Two electrons in a quartic double well, in one dimension

Two electrons (ħ = m = 1) move in the continuum on the whole line, in the potential v(x) = 0.02x⁴ − 0.04x². They have the softened Coulomb repulsion w(r) = 1/√(r² + 0.0625). E is the lowest singlet, and E′ the lowest triplet.

Bounds, including those on v, orbital energies and Onsager's cost, are rounded outwards (lower ones down, upper ones up). Gaps come from the printed numbers.

Cutting the line at ±5 with Neumann conditions can only lower E, and v ≥ 11.500 outside. With one or two electrons out there, their repulsion dropped and the rest bounded as below, the energy is at least 0.135 + 11.500 = 11.635 or 2 × 11.500 = 23.000. So a lower bound for |x| < 5 holds on the whole line, up to 11.635.

Inside the cuts, orbitals 1 to 5 have energies of at least 0.135, 0.539, 1.125, 1.805, 2.561. Dropping w gives E ≥ 2 × 0.135 = 0.270.

Onsager: w is positive definite, so the two electrons with countercharges 0.5 and 0.5 at −1.25 and 1.25 have energy ≥ 0, self-terms included. In place of their repulsion, v gains 0.5w(|x + 1.25|) + 0.5w(|x − 1.25|), at a cost of ½(2 + 0.5² + 0.5²)w(0) + 0.25w(2.5) ≤ 5.100. The new levels inside the cuts give E ≥ 2 × 1.256 − 5.100 = −2.588, worse than dropping w.

A preliminary trial state gives E ≤ 1.1. Bazley's inequality w ≥ P[P(w + c)⁻¹P]⁻¹P − c holds for any projection P and shift c > 0. If P keeps the orbital products with energy under the cutoff 1.1 + c, all others stay at or above 1.1, and a finite matrix gives the bound. For the orbitals (1,1) alone, ⟨w⟩ ≈ 1.309 would become 1/0.5046 − 1 ≈ 0.982 at c = 1. The cutoff 2.1 keeps six singlets and gives 1.083. The best trial state's main configurations in the first eight orbitals have these uncertified weights.
orbitals | energy | in that matrix's lowest state | in the best trial state
(1,1) | 2 × 0.135 = 0.270 | 0.6940 | 0.6678
(2,2) | 2 × 0.539 = 1.078 | 0.1994 | 0.2135
(1,3) | 0.135 + 1.125 = 1.260 | 0.1066 | 0.1151
(3,3) | 2 × 1.125 = 2.250 | left out | 0.0017
(2,4) | 0.539 + 1.805 = 2.344 | left out | 0.0011
(3,5) | 1.125 + 2.561 = 3.686 | left out | 0.0003
(4,4) | 2 × 1.805 = 3.610 | left out | 0.0003
all others | – | under 0.0005 | 0.0002

Rayleigh–Ritz with walls at ±5 gives upper bounds, and gaps are relative to w's effect, 0.820.
c | cutoff | Neumann states | lower | upper | gap | time
1 | 2.1 | 6 | 1.083 | 1.100 | 2.1% | 20 ms
3 | 4.1 | 15 | 1.0880 | 1.0921 | 0.50% | 20 ms
10 | 11.1 | 60 | 1.08981 | 1.09044 | 0.077% | 30 ms
30 | 31.1 | 230 | 1.090054 | 1.090112 | 0.0071% | 60 ms
So 1.090054 ≤ E ≤ 1.090112. The trial state has ⟨w⟩ ≈ 0.523 and largest natural occupations 1.548, 0.429, 0.022, 0.001.

The same method encloses the other state.
state | bound without w (inside the cuts) | main orbitals and weight | lower | upper | minus E
lowest triplet | 0.674 | (1,2), 96% | 1.141096 | 1.141115 | [0.050984, 0.051061]

Other repulsions give:
w | E | E′ − E
0.1/√(r² + 0.0625) | [0.39640, 0.39642] | [0.32958, 0.32961]
0.25/√(r² + 0.0625) | [0.56007, 0.56012] | [0.24003, 0.24009]
0.5/√(r² + 0.0625) | [0.77885, 0.77893] | [0.13999, 0.14009]
1.5/√(r² + 0.0625) | [1.32577, 1.32582] | [0.02101, 0.02109]